Bounds on the magnetization curve of the spin-1/2 Heisenberg antiferromagnet on the pendant-spin maple-leaf lattice, J = (2/3, 1, 1/3, 1)

Spins 1/2 sit on the infinite maple-leaf lattice with one extra site hanging from every site. Its 2D cell has twelve sites (A1 to A6, B1 to B6), and A6(0,−1) is A6 shifted by (0,−1) cells. Each cell's 21 bonds form four symmetry classes:
class 1, J₁ = 2/3: A1–A2, A1–A5, A2–A5, A3–A4, A3–A6, A4–A6 (making triangles)
class 2, J₂ = 1: A1–A6(0,−1), A2–A3, A4–A5(−1,0) (making dimers)
class 3, J₃ = 1/3: A1–A3(0,−1), A1–A4(1,0), A2–A4, A2–A6(0,−1), A3–A5, A5–A6(1,0) (making hexagons)
class 4, J₄ = 1: A1–B1, A2–B4, A3–B5, A4–B3, A5–B6, A6–B2 (to the pendant sites, making dimers)
H = Σ J Sᵢ·Sⱼ − h Σ Sᶻᵢ counts each bond once, with ħ = 1. Bound the ground-state energy per site e at every h ≥ 0, and the field h* at which all spins become polarized.

Decimal bounds and ranges are rounded outwards (lower ends down, upper ends up), the cone's coefficient of sin²θ up and its highest h down. Gaps come from the rounded bounds.

Let c₁, c₂, c₃, c₄ be the mean of ⟨S·S⟩ over each class, and m that of ⟨Sᶻ⟩, which by site letter is m = (1/2)m(A) + (1/2)m(B). Then e = (1/3)c₁ + (1/4)c₂ + (1/6)c₃ + (1/2)c₄ − hm. A piece with total spin T has Tᶻ ≤ T, so any rising line under its levels, plotted against T, is an operator inequality in Tᶻ. Averaged over the piece's symmetry copies, it holds for these means in any state. S₁, S₂, … are a piece's spins as listed, and a sum of spins shares its letter with its quantum number.

The bond A1–A2 has levels −3/4, 1/4 at T = 0, 1, so c₁ ≥ max[−3/4, 2m(A) − 3/4].
The bond A1–A6(0,−1) likewise gives c₂ ≥ max[−3/4, 2m(A) − 3/4].
The bond A1–A3(0,−1) likewise gives c₃ ≥ max[−3/4, 2m(A) − 3/4].
The bond A1–B1 likewise gives c₄ ≥ max[−3/4, m(A) + m(B) − 3/4].
(a) On the triangle {A1, A2, A6(0,−1)}, T = S₁+S₂+S₃ gives S₁·S₂ + S₁·S₃ + S₂·S₃ = (1/2)T(T+1) − 9/8. Its lowest level for each T is −3/4, 3/4 at T = 1/2, 3/2, and Tᶻ averages to 3m(A). So
  c₁ + c₂ + c₃ ≥ max[−3/4, (9/2)m(A) − 3/2].
(b) The triangle {A1, A2, A5} has the levels of (a), and Tᶻ averages to 3m(A). So
  3c₁ ≥ max[−3/4, (9/2)m(A) − 3/2].
(c) On the tailed triangle {A1, B1, A2, A6(0,−1)}, K = S₃+S₄, L = S₂+K and T = S₁+L give 2S₁·L + S₃·S₄ = T(T+1) − L(L+1) + (1/2)K(K+1) − 3/2. Its lowest level for each T is −9/4, −9/4, 7/4 at T = 0, 1, 2, and Tᶻ averages to 3m(A) + m(B). So
  2c₁ + 2c₂ + c₃ + 2c₄ ≥ max[−9/4, 12m(A) + 4m(B) − 25/4].

Minimizing e under these, with c₁ ≤ 1/4, c₂ ≤ 1/4, c₃ ≤ 1/4, c₄ ≤ 1/4, |m(A)| ≤ 1/2 and |m(B)| ≤ 1/2, gives a broken line:
h | optimal c₁, c₂, c₃, c₄ | optimal m(A), m(B) | e ≥
0 to 2/3 | −1/4, 1/4, −3/4, −3/4 | 0, 0 | −25/48
2/3 to 4/3 | −1/4, −3/4, 1/4, −1/4 | 0, 1/2 | −17/48 − (1/4)h
4/3 to 10/3 | −1/4, −5/12, −1/12, −1/12 | 1/6, 1/2 | −35/144 − (1/3)h
above 10/3 | 1/4, 1/4, 1/4, 1/4 | 1/2, 1/2 | 5/16 − (1/2)h
As e is concave in h, and its slope is at least −1/2, only the corners need proof, each by a positive combination of the inequalities:
  h = 0: e = (1/3)c₄ + (1/12)(c₁ + c₂ + c₃) + (1/12)c₁ + (1/12)(2c₁ + 2c₂ + c₃ + 2c₄) ≥ −1/4 − 1/16 − 1/48 − 3/16 = −25/48
  h = 2/3: e = (1/3)(c₄ − m(A) − m(B)) + (1/12)(c₁ + c₂ + c₃) + (1/12)c₁ + (1/12)(2c₁ + 2c₂ + c₃ + 2c₄) ≥ −1/4 − 1/16 − 1/48 − 3/16 = −25/48
  h = 4/3: e = (1/6)(−m(B)) + (1/12)(c₂ − 2m(A)) + (1/2)(c₄ − m(A) − m(B)) + (1/6)(c₁ + c₂ + c₃) + (1/6)c₁ ≥ −1/12 − 1/16 − 3/8 − 1/8 − 1/24 = −11/16
  h = 10/3: e = (7/6)(−m(B)) + (1/12)(c₂ − 2m(A)) + (1/2)(c₄ − m(A) − m(B)) + (1/12)(2c₁ + 2c₂ + 2c₃ − 9m(A)) + (1/12)(2c₁ − 3m(A)) ≥ −7/12 − 1/16 − 3/8 − 1/4 − 1/12 = −65/48

Trial states give upper bounds. In the cone state the spins have azimuth 0° at A1, 120° at A2, 345° at A3, 225° at A4, 240° at A5, 105° at A6, 180° at B1, 285° at B2, 45° at B3, 300° at B4, 165° at B5, 60° at B6, advancing by 240° and 240° per cell along the axes, and one polar angle θ. So e ≤ −0.2216 sin²θ + (5/16) cos²θ − (1/2)h cos θ, which is least at cos θ ≈ 0.4681 h, up to 1.
State 1 has each class-4 bond at its lowest level with T = Tᶻ = 0: c₁ = 0, c₂ = 0, c₃ = 0, c₄ = −3/4 and m = 0, so e ≤ −3/8.
State 2 has each class-2 bond at its lowest level with T = Tᶻ = 0, and the other spins up: c₁ = 0, c₂ = −3/4, c₃ = 0, c₄ = 0 and m = 1/4, so e ≤ −3/16 − (1/4)h.
State 3 has each class-1 triangle at its lowest level with T = Tᶻ = 1/2, shared equally by its sites, and the other spins up: c₁ = −1/4, c₂ = 1/36, c₃ = 1/36, c₄ = 1/12 and m = 1/3, so e ≤ −13/432 − (1/3)h.
State 4 has all spins up: c₁ = 1/4, c₂ = 1/4, c₃ = 1/4, c₄ = 1/4 and m = 1/2, so e ≤ 5/16 − (1/2)h.

The pieces are added one at a time below. Gaps are relative to 0.375, the size of the trial energy at h = 0. The last column is what the inequalities allow once e is at most the trial energy, before that is rounded.
h | e ≥ from bonds | with (a) | with (b) | with (c) | e ≤ | gap | m over its saturated value
0 | −0.938 | −0.646 | −0.605 | −0.521 | −0.375 (state 1) | 39% | ≤ 0.44
0.5 | −0.938 | −0.646 | −0.605 | −0.521 | −0.375 (state 1) | 39% | ≤ 0.70
1 | −0.938 | −0.646 | −0.605 | −0.605 | −0.437 (state 2) | 45% | ≤ 0.79
1.5 | −1.063 | −0.782 | −0.744 | −0.744 | −0.562 (state 2) | 49% | 0.10 to 0.87
2 | −1.188 | −0.938 | −0.910 | −0.910 | −0.696 (state 3) | 57% | 0.26 to 0.99
2.5 | −1.313 | −1.105 | −1.077 | −1.077 | −0.937 (state 4) | 37% | 0.45 to 1.00
3 | −1.438 | −1.271 | −1.244 | −1.244 | −1.187 (state 4) | 15% | 0.60 to 1.00

Above h = 10/3 the lower bound equals the polarized state's energy, so h* ≤ 10/3. The cone is lower than that state up to h = 2.136. Small tilts εu, with u = −9, 4, −4, −3, 3, 9, 2, −2, 1, −1, 1, −1 on A1, A2, A3, A4, A5, A6, B1, B2, B3, B4, B5, B6 and reversed with each step along the first axis, do better. As Σ(uᵢ − uⱼ)² is 628, 388, 436 and 324 by class, they change a cell's energy by ε²/2 times hΣSᵢuᵢ² − ΣJSᵢSⱼ(uᵢ − uⱼ)² = 112h − 319, which is negative for h < 319/112. So 2.848 ≤ h* ≤ 3.334.